Band bottom of a hexagonal array of quantum dots with space group P3̄m1

A particle in the infinite continuum has H = −∇²/(4π²) + V. The cell is spanned by two unit vectors 120° apart and a perpendicular one of length 1.6. With centres in fractional coordinates, V = −2 in balls of radius 0.22 centred at (1/3, 2/3, 1/3) and (2/3, 1/3, 2/3); and V = 0 elsewhere. Bound its least energy E₀.

Bounds are rounded outwards (lower ones down, upper ones up), and each term in a sum's upper bound is rounded up. Percentage widths come from the printed numbers.

The balls fill f = 2×(4π/3)×0.22³/(1.6×√3/2) ≈ 0.06438 of the cell. So ⟨V⟩ ≈ −0.1288, its variance is σ² ≈ 0.2409, and −2 ≤ E₀ ≤ −0.128. Wave vectors are listed in the reciprocal basis, so exp(2πi G·r) is periodic for integers G = (h, j, l), and |G|² = (4/3)[h² + hj + j² + (75/256)l²]. The ground state is periodic, and every wave but the constant has kinetic energy t = |G|² ≥ 0.390625. Temple's bound fails, since 0.390625 − 2 doesn't exceed ⟨V⟩. Capping all those t at 0.390625 lowers H to 0.390625 + V minus 0.390625 times the projector on the constant. So E is a lower bound if 0.390625 + V − E is positive, with harmonic mean at least 0.390625. At E = −1.641 that mean is 1/(0.06438/0.031625 + 0.93562/2.031625) ≈ 0.4006.

The Fourier coefficients are V(G) = V f F S, where F = 3(sin x − x cos x)/x³ at x = 2π|G| × radius, and S is the mean of exp(−2πi G·r) over the centres. Let w sum |V(G)|² over a set of equivalent G, so that by Parseval the w total σ². Off the constant, H ≥ t − 2, so by the Schur complement any E below −1.609375 with Σ w/(t − 2 − E) ≤ ⟨V⟩ − E is a lower bound. Try E = −1.615, with F and w calculated from unrounded values:

G | count | t | x | F | S | w | w/(t − 0.385) ≤
(0, 0, 1) | 2 | 25/64 | 0.86 | 0.927 | −0.5 | 0.007128 | 1.2672
(1, 0, 0) | 6 | 4/3 | 1.60 | 0.767 | −0.5 | 0.01464 | 0.0155
(0, 0, 2) | 2 | 1.5625 | 1.73 | 0.732 | −0.5 | 0.00444 | 0.0038
(1, 0, 1) | 6 | 331/192 | 1.81 | 0.707 | −0.5 | 0.01243 | 0.0093
(0, 1, 1) | 6 | 331/192 | 1.81 | 0.707 | 1 | 0.04973 | 0.0372
(1, 0, 2) | 6 | 139/48 | 2.35 | 0.545 | 1 | 0.02960 | 0.0118
(0, 1, 2) | 6 | 139/48 | 2.35 | 0.545 | −0.5 | 0.00740 | 0.0030
(0, 0, 3) | 2 | 225/64 | 2.59 | 0.471 | 1 | 0.00735 | 0.0024

The remaining 0.1082, or 45% of σ², has t ≥ 4 and adds at most 0.0300. The total, 1.3802, is under ⟨V⟩ − E ≥ 1.4862, so E₀ ≥ −1.615, which beats −1.641.

In real space, cut out a ball of radius 0.392 around each dot, with a free (Neumann) wall, which can only lower the energy. These don't overlap, and H ≥ 0 between them. At E = −0.538 the radial solution sin(qr)/r has q ≈ 7.597, no node, and u′/u ≈ −5.31 at r = 0.22. The outer solution, with decay rate 4.609 and no slope at the wall, has the lower value −5.32 there. Joined, they make a positive u with Hu ≥ Eu, so E₀ ≥ −0.538, which is better than −1.615.

Now keep all waves below t = Λ, and write [g] for a function's matrix in them. Schur's bound subtracts ([V²] − [V]²)/(Λ − 2 − E) from [V]. Capping the kinetic energy at Λ replaces [V] by [1/(Λ + V − E)]⁻¹ − Λ + E, since a positive g is at least [1/g]⁻¹. Either way, E is a lower bound if t plus that matrix has no eigenvalue below E.

waves | Λ | Ritz (upper) | Schur | capped | width/(⟨V⟩ − E₀) | time
1 | 0.391 | −0.12 | −1.76 | −1.65 | 748% | 6 ms
23 | 2.90 | −0.22 | −0.60 | −0.47 | 122% | 7 ms
43 | 4.39 | −0.291 | −0.436 | −0.388 | 47% | 9 ms
135 | 8.85 | −0.328 | −0.354 | −0.351 | 11% | 31 ms
391 | 52/3 | −0.3306 | −0.3403 | −0.3397 | 4.4% | 0.3 s
989 | 31.1 | −0.3333 | −0.3367 | −0.3366 | 1.6% | 2.6 s

So −0.3366 ≤ E₀ ≤ −0.3333. The table's percentages take ⟨V⟩ − E₀ as 0.2045. From 135 waves on, the width falls about as Λ^−1.5. The Ritz state has kinetic energy 0.35, and 34% of its weight in the balls, which fill 6.4%.

Second-order perturbation theory has Σw/t ≈ 0.0182 + 0.0110 + 0.0028 + 0.0072 + 0.0288 + 0.0102 + 0.0026 + 0.0021, plus at most 0.0271. Its energy, in [−0.239, −0.211], is provably too high.

At other strengths:

V scaled by | ⟨V⟩ | capped, one wave | E₀ from 391 waves
−1 | 0.129 | 0.021 | [0.0720, 0.0733]
0.25 | −0.032 | −0.180 | [−0.0395, −0.0392]
1 | −0.129 | −1.641 | [−0.3397, −0.3306]
4 | −0.515 | −7.636 | [−4.92, −4.78]